Five neutrons in the 0j15/2 shell with an attraction in J = 12 pairs alone: bounds on the ground state

Five neutrons occupy one j = 15/2 orbit, a finite basis of 16 states. In MeV,
H = −n₁₂,
where n_J counts the pairs of angular momentum J = 0, 2, …, 14. The lowest level thus has as many J = 12 pairs as its quantum numbers permit. Bound E, the lowest of the 190 levels with any total spin I.

Bounds are rounded outwards (lower ones down, upper ones up), and the certificate's collected terms down. Gaps and percentages come from the printed numbers.

⟨H⟩ depends only on the mean n_J ≥ 0, so minimizing it under any conditions that every state obeys bounds E from below. There are 5·4/2 = 10 pairs, so E ≥ 10·(−1) = −10. That minimum has n₁₂ = 10.

The square of the rank-k multipole operator (k = 1, …, 15) can't be negative. Recoupled into pairs, it is G_k = 5 + 2 Σ R_k(J) n_J ≥ 0, with R_k(J) = −16{15/2 15/2 J; 15/2 15/2 k} (a 6j symbol). With v particles unpaired (the seniority), the quasi-spin Casimir gives n₀ = (5 − v)(13 − v)/32. The levels divide into 1 with v = 1, 27 with v = 3 and 162 with v = 5, so n₀ ≤ 3/2.

Of these 16 inequalities the minimum violates four. Each step imposes the violated one that raises the bound most. Bounds come from the unrounded minima.
1. G₂ = 5 + (3570 n₀ + 3074 n₂ + 2010 n₄ + 602 n₆ − 798 n₈ − 1710 n₁₀ − 1526 n₁₂ + 490 n₁₄)/1785 is −3.55 there. Imposing G₂ ≥ 0 gives E ≥ −8.76, at n₀ ≈ 1.24 and n₁₂ ≈ 8.76. In its place, G₃ (which was −1.7) would give −8.94, G₈ (which was −2.4) would give −9.12 and G₉ (which was −0.95) would give −9.30.
2. G₃ = 5 − (881790 n₀ + 642694 n₂ + 194470 n₄ − 236642 n₆ − 400722 n₈ − 164970 n₁₀ + 294294 n₁₂ + 248430 n₁₄)/440895 is −3.33 there. Imposing G₃ ≥ 0 gives E ≥ −7.74, at n₄ ≈ 1.076, n₆ ≈ 1.189 and n₁₂ ≈ 7.735. In its place, G₉ (which was −2.7) would give −8.66 and G₇ (which was −1.4) would give −8.69.
3. G₈ = 5 + (965770 n₀ − 215878 n₂ − 150190 n₄ + 305762 n₆ − 313158 n₈ + 293930 n₁₀ − 359086 n₁₂ − 72670 n₁₄)/482885 is −0.334 there. Imposing G₈ ≥ 0 gives E ≥ −7.72, at n₀ ≈ 0.0867, n₄ ≈ 0.870, n₆ ≈ 1.32 and n₁₂ ≈ 7.72.
4. G₉ ≈ 5 − 2 n₀ + 0.7563 n₂ − 0.2382 n₄ − 0.0643 n₆ + 0.1801 n₈ − 0.0682 n₁₀ − 0.5947 n₁₂ − 0.0539 n₁₄ is −0.057 there. Imposing G₉ ≥ 0 gives E ≥ −7.72, at n₀ ≈ 0.0784, n₂ ≈ 0.0371, n₄ ≈ 0.819, n₆ ≈ 1.35 and n₁₂ ≈ 7.72.
Now all 16 hold. For a certificate, subtract the conditions with rounded multipliers, collect terms, and give all 10 pairs the lowest coefficient:
H ≥ H − 0.45 G₂ − 0.296 G₃ − 0.0614 G₈ − 0.0416 G₉
≥ −4.2450 − 0.3476 n₀ − 0.3475 n₂ − 0.3472 n₄ − 0.3469 n₆ − 0.0356 n₈ + 0.2858 n₁₀ − 0.3474 n₁₂ + 0.0547 n₁₄
≥ −4.2450 − 10·0.3476 ≥ −7.73. The unrounded certificate, which isn't printed, proves the stronger −7.72.
Leaving out one group at a time, the linear program falls to −8.84 without the even-rank G_k and to −8.76 without the odd-rank G_k, and can spare seniority.

Trial states in this sector bound E from above. The one of seniority 1, with n_J ≈ 1.50, 0.36, 0.64, 0.93, 1.21, 1.50, 1.79, 2.07, gives E ≤ −1.78. The best vector in 190 determinants (20 ms), with n_J ≈ 0.01, 0.25, 0.90, 1.05, 0.64, 1.51, 4.58, 1.06, gives E ≤ −4.57. The best vector's excess of 3.16 MeV over −7.73 comes from the certificate's terms (multiplier times value in the unrounded state), led by 0.6334·1.51 for n₁₀ (30%), 0.296·2.29 for G₃ (21%), 0.45·1.46 for G₂ (21%), 0.4023·1.06 for n₁₄ (13%) and 0.312·0.644 for n₈ (6%). The other 9% is rounding and smaller terms.

For O of the form a†a†a† (T1) or a†a†a (T2), the three-body terms of O†O + OO† ≥ 0 cancel, which leaves 40 matrix conditions on the n_J, of size ≤ 8. Step 4 violates 16, above all T2 at rank 13/2. That one implies −75 n₀ − 8 n₂ + 45 n₄ + 37 n₆ + 77 n₈ + 68 n₁₀ − 37 n₁₂ + 8 n₁₄ ≥ 0, where step 4 has −205, and this cut alone gives −6.20. With all 40, a minimum (uncertified) has n_J ≈ 0.00, 0.10, 1.28, 1.47, 0.44, 1.05, 5.66, 0.00.
conditions | E ≥ | gap | time
sum rules | −10.00 | 218% | <1 ms
linear program | −7.72 | 127% | 2 ms
+ T1 | −7.72 | 127% | 30 ms
+ T2 | −5.66 | 44% | 60 ms
Gaps to the upper bound are shares of the 2.49 MeV of binding below −2.08, the mean energy of all states. So −5.66 ≤ E ≤ −4.57 MeV, with the lower bound from the T2 row, whose own certificate isn't printed.

Adding ⟨H⟩ ≤ −4.57 and extremizing each n_J encloses its mean in the true lowest state.
J | linear program | + T1, T2
0 | 0.00 to 1.50 | 0.00 to 0.92
2 | 0.00 to 2.68 | 0.00 to 1.65
4 | 0.00 to 4.44 | 0.00 to 2.95
6 | 0.00 to 5.00 | 0.00 to 3.34
8 | 0.00 to 4.71 | 0.00 to 2.70
10 | 0.00 to 4.02 | 0.00 to 2.97
12 | 4.57 to 7.72 | 4.57 to 5.66
14 | 0.00 to 4.68 | 0.00 to 2.61
An average state has n₁₂ = 25/12, so the lowest one has at least 2.1 times as many J = 12 pairs.